Ground-state bootstrap of coupled anharmonic modes

On the whole of ℝ², with ħ = 1, H = ½(p_x² + p_y²) + V and
  V = 0.1x⁴ + 0.5y² + 0.5y⁴ + 0.5x²y − y³.
Bound the ground energy E₀ on both sides.

Bounds, including derived ones, are rounded outwards (lower ones down, upper ones up). Widths and growth factors come from the printed numbers, and keep two significant digits.

The ground state is invariant under x → −x. The partial derivatives of V are
  V_x = 0.4x³ + xy
  V_y = 2y³ + 0.5x² − 3y² + y
Stationarity, ⟨[H, O]⟩ = 0, gives
  O = xp_x: ⟨p_x²⟩ = 0.4⟨x⁴⟩ + ⟨x²y⟩
  O = yp_y: ⟨p_y²⟩ = 2⟨y⁴⟩ + 0.5⟨x²y⟩ − 3⟨y³⟩ + ⟨y²⟩
  O = p_y: 2⟨y³⟩ + 0.5⟨x²⟩ − 3⟨y²⟩ + ⟨y⟩ = 0
So E₀ = ⟨ε⟩, with ε = 0.3x⁴ + 1.5y⁴ + 1.25x²y − 2.5y³ + y².

Every state has ⟨O†O⟩ ≥ 0, and the ground state also has ⟨O†[H, O]⟩ ≥ 0, as O cannot lower its energy. For O = ∂_x + W, with a polynomial W, these are ⟨P⟩ ≥ 0 and ⟨N⟩ ≥ 0, where
  P = xV_x + W² − W_x, N = ½V_xx − 2WV_x + 0.5|∇W|², and likewise in the other variables.

From below:
  O = ∂_x + 0.7x + 0.2xy: P₁ = 0.4x⁴ + 0.04x²y² + 1.28x²y + 0.49x² − 0.2y − 0.7
  O = ∂_y − 0.5 + 1.1y + 0.4x² − 0.2y²: P₂ = 0.16x⁴ − 0.16x²y² + 2.04y⁴ + 1.38x²y − 3.44y³ − 0.4x² + 2.41y² − 0.7y − 0.85
  ε − 0.5P₁ − 0.5P₂ = 0.02x⁴ + 0.06x²y² + 0.48y⁴ − 0.08x²y − 0.78y³ − 0.045x² − 0.205y² + 0.45y + 0.775
This equals 0.61 + vᵀGv, where the positive pivots of G's Gaussian elimination show that it is a sum of squares:
  v = (y², x², y, 1), G = [0.48, 0.03, −0.39, −0.27; 0.03, 0.02, −0.04, −0.0225; −0.39, −0.04, 0.335, 0.225; −0.27, −0.0225, 0.225, 0.165], pivots ≈ 0.48, 0.018, 0.0047, 0.011
Hence E₀ ≥ 0.61.

From above:
  O = ∂_x + 1.4x: N₃ = −1.12x⁴ − 2.8x²y + 0.6x² + 0.5y + 0.98
  O = ∂_y + 2.5y: N₄ = −10y⁴ − 2.5x²y + 15y³ − 2y² − 3y + 3.625
  −ε − 0.35N₃ − 0.17N₄ − 0.19V_y = 0.092x⁴ + 0.2y⁴ + 0.155x²y − 0.43y³ − 0.305x² − 0.09y² + 0.145y − 0.95925
This equals −1.44 + vᵀGv:
  v = (y², x², y, 1), G = [0.2, 0, −0.215, −0.2; 0, 0.092, 0.0775, −0.1525; −0.215, 0.0775, 0.31, 0.0725; −0.2, −0.1525, 0.0725, 0.48075], pivots ≈ 0.20, 0.092, 0.014, 0.013
Hence E₀ ≤ 1.44.

Give weight 1 to x and y and weight 2 to each momentum. Both conditions, for all O up to a total weight, and stationarity, for products of two such O, form a semidefinite program in the moments. Its least and greatest ⟨H⟩ bound E₀, and its duals are checked exactly. The width between the bounds is relative to the zero-point energy, E₀ − min V ≈ 0.878.

constraints | free moments | lower | upper | width | seconds
⟨V⟩ with position moments only | 8 | −0.0003 | none | — | 0.02
weight 2, without ⟨O†[H, O]⟩ ≥ 0 | 7 | 0.644 | none | — | 0.03
weight 2 (8 operators) | 10 | 0.644 | 1.363 | 0.82 | 0.05
weight 3 (16 operators) | 20 | 0.8713 | 0.926 | 0.062 | 0.07
weight 4 (30 operators) | 30 | 0.877562 | 0.8789 | 0.0015 | 0.2
weight 5 (50 operators) | 48 | 0.87760336 | 0.8776059 | 2.9×10⁻⁶ | 0.5
weight 6 (80 operators) | 65 | 0.877603480 | 0.877603500 | 2.3×10⁻⁸ | 2

Trial states give E₀ ≤ 0.893 (Hartree product) and E₀ ≤ 0.877603482 (44 oscillator states a variable). The bootstrap's upper bound passes the first at weight 4.

With constraints left out at weight 4, each bound's distance from the opposite end of the best interval, [0.877603480, 0.877603482], grows by the factor in brackets:

restriction | lower | upper
momenta appear in no product | 0.865 (×300) | 1.310 (×330)
no O above weight 2 mixes variables | 0.87714 (×11) | 0.894 (×13)
⟨O†O⟩ only without momenta | 0.715 (×3900) | 1.000 (×94)
no O of weight 4 acts on x | 0.8765 (×27) | 0.8861 (×6.6)
no O of weight 4 acts on y | 0.8738 (×92) | 0.910 (×25)

The same constraints bound other means. The further columns are uncertified.

mean of | certified at weight 4 | a loose optimum at weight 2, without ⟨O†[H, O]⟩ ≥ 0 | Hartree product state
y | [0.3255, 0.3280] | 0.39 | 0.33
x² | [0.5560, 0.5585] | 0.64 | 0.53
y² | [0.5045, 0.5086] | 0.76 | 0.50
x²y² | [0.2446, 0.2470] | 0.42 | 0.26
x⁴ | [0.8794, 0.8831] | 0.54 | 0.77
p_x² | [0.46949, 0.47037] | 0.40 | 0.48

O = x − 0.18xy − 0.03x³ has zero mean, ⟨O[H, O]⟩ ≤ 0.4139 and ⟨O²⟩ ≥ 0.4717, so E₁ − E₀ ≤ 0.878 (diagonalization gives 0.872). The variance of x is at least 0.556, so the dipole sum rule makes its polarizability at least 4 × 0.556² ≥ 1.236. The harmonic approximation min V + ½Σω, with min V ≈ −0.00027 and ω ≈ 0.159, 1.283, gives 0.72073, which is provably too low.